Bounds on the magnetization curve of the spin-1 Heisenberg antiferromagnet on the J₁–J₂–J₃ honeycomb lattice, J = (1, 1, 1)

Spins 1 sit on the infinite J₁–J₂–J₃ honeycomb lattice. Its 2D cell has two sites (A1, A2), and A2(−1,0) is A2 shifted by (−1,0) cells. Each cell's twelve bonds form three symmetry classes:
class 1, J₁ = 1: A1–A2, A1–A2(−1,0), A1–A2(0,−1) (first neighbours, making a connected net)
class 2, J₂ = 1: A1–A1(1,0), A1–A1(0,1), A1–A1(1,−1), A2–A2(1,0), A2–A2(0,1), A2–A2(1,−1) (second neighbours, making separate nets)
class 3, J₃ = 1: A1–A2(1,−1), A1–A2(−1,1), A1–A2(−1,−1) (third neighbours, making separate nets)
H = Σ J Sᵢ·Sⱼ − h Σ Sᶻᵢ counts each bond once, with ħ = 1. Bound the ground-state energy per site e at every h ≥ 0, and the field h* at which all spins become polarized.

Decimal bounds and ranges are rounded outwards (lower ends down, upper ends up). Gaps come from the rounded bounds.

Let c₁, c₂, c₃ be the mean of ⟨S·S⟩ over each class, and m that of ⟨Sᶻ⟩. Then e = (3/2)c₁ + 3c₂ + (3/2)c₃ − hm. A piece with total spin T has Tᶻ ≤ T, so any rising line under its levels, plotted against T, is an operator inequality in Tᶻ. Averaged over the piece's symmetry copies, it holds for these means in any state. S₁, S₂, … are a piece's spins as listed, and a sum of spins shares its letter with its quantum number.

The bond A1–A2 has levels −2, −1, 1 at T = 0, 1, 2, so c₁ ≥ max[−2, 2m − 2, 4m − 3].
The bond A1–A1(1,0) likewise gives c₂ ≥ max[−2, 2m − 2, 4m − 3].
The bond A1–A2(1,−1) likewise gives c₃ ≥ max[−2, 2m − 2, 4m − 3].
(a) On the 6-site simplex {A1, A2, A1(1,0), A2(0,−1), A1(1,−1), A2(1,−1)}, T = S₁+…+S₆ gives (the sum of all pairs' products among S₁, S₂, S₃, S₄, S₅, S₆) = (1/2)T(T+1) − 6. Its lowest level for each T is −6, −5, −3, 0, 4, 9, 15 at T = 0, 1, 2, 3, 4, 5, 6, and Tᶻ averages to 6m. So
  6c₁ + 6c₂ + 3c₃ ≥ max[−6, 6m − 6, 12m − 7, 18m − 9, 24m − 12, 30m − 16, 36m − 21].
(b) On the tetrahedron {A1, A2, A2(−1,0), A2(0,−1)}, K = S₂+S₃+S₄ and T = S₁+K give −2S₁·K + S₂·S₃ + S₂·S₄ + S₃·S₄ = −T(T+1) + (3/2)K(K+1) − 1. Its lowest level for each T is 2, −3, −4, −4, −3 at T = 0, 1, 2, 3, 4, and Tᶻ averages to 4m. So
  −6c₁ + 3c₂ ≥ max[−4, 4m − 7].

Minimizing e under these, with c₁ ≤ 1, c₂ ≤ 1, c₃ ≤ 1 and |m| ≤ 1, gives a broken line:
h | optimal c₁, c₂, c₃ | optimal m | e ≥
0 to 3 | 4/9, −4/9, −2 | 0 | −11/3
3 to 11/2 | 4/9, −4/9, −5/3 | 1/6 | −19/6 − (1/6)h
11/2 to 8 | 1/2, −1/3, −4/3 | 1/3 | −9/4 − (1/3)h
8 to 11 | 11/18, −1/9, −1 | 1/2 | −11/12 − (1/2)h
11 to 27/2 | 13/18, 1/9, −1/3 | 2/3 | 11/12 − (2/3)h
27/2 to 85/6 | 29/36, 5/18, 0 | 3/4 | 49/24 − (3/4)h
85/6 to 50/3 | 23/27, 13/27, 1/3 | 5/6 | 29/9 − (5/6)h
above 50/3 | 1, 1, 1 | 1 | 6 − h
As e is concave in h, and its slope is at least −1, only the corners need proof, each by a positive combination of the inequalities. For example:
  h = 0: e = (1/4)c₃ + (5/4)(2c₁ + 2c₂ + c₃) + (1/2)(−2c₁ + c₂) ≥ −1/2 − 5/2 − 2/3 = −11/3
  h = 11: e = (1/4)(c₃ − 4m) + (5/4)(2c₁ + 2c₂ + c₃ − 8m) + (1/2)(−2c₁ + c₂) ≥ −3/4 − 5 − 2/3 = −77/12
  h = 50/3: e = (1/4)(c₃ − 4m) + (5/4)(2c₁ + 2c₂ + c₃ − 12m) + (1/6)(−6c₁ + 3c₂ − 4m) ≥ −3/4 − 35/4 − 7/6 = −32/3

Trial states give upper bounds. In the cone state the spins have azimuth 0° at A1, 0° at A2, advancing by 0° and 180° per cell along the axes, and one polar angle θ. So e ≤ −2 sin²θ + 6 cos²θ − h cos θ, which is least at cos θ = (1/16)h, up to 1.
State 1 has all spins up: c₁ = 1, c₂ = 1, c₃ = 1 and m = 1, so e ≤ 6 − h.

The pieces are added one at a time below. Gaps are relative to 2.000, the size of the trial energy at h = 0. The last column is what the inequalities allow once e is at most the trial energy, before that is rounded.
h | e ≥ from bonds | with (a) | with (b) | e ≤ | gap | m over its saturated value
0 | −12.000 | −4.500 | −3.667 | −2.000 (cone) | 83% | ≤ 0.37
2.5 | −12.000 | −4.500 | −3.667 | −2.195 (cone) | 74% | ≤ 0.50
5 | −12.000 | −4.834 | −4.000 | −2.781 (cone) | 61% | ≤ 0.61
7.5 | −12.000 | −5.500 | −4.750 | −3.757 (cone) | 50% | 0.02 to 0.73
10 | −12.000 | −6.500 | −5.917 | −5.125 (cone) | 40% | 0.23 to 0.83
12.5 | −12.250 | −7.834 | −7.417 | −6.882 (cone) | 27% | 0.43 to 0.91
15 | −13.500 | −9.500 | −9.278 | −9.031 (cone) | 12% | 0.65 to 0.99

Above h = 50/3 the lower bound equals the polarized state's energy, so h* ≤ 50/3. The cone is lower than that state up to h = 16. So 16.000 ≤ h* ≤ 16.667.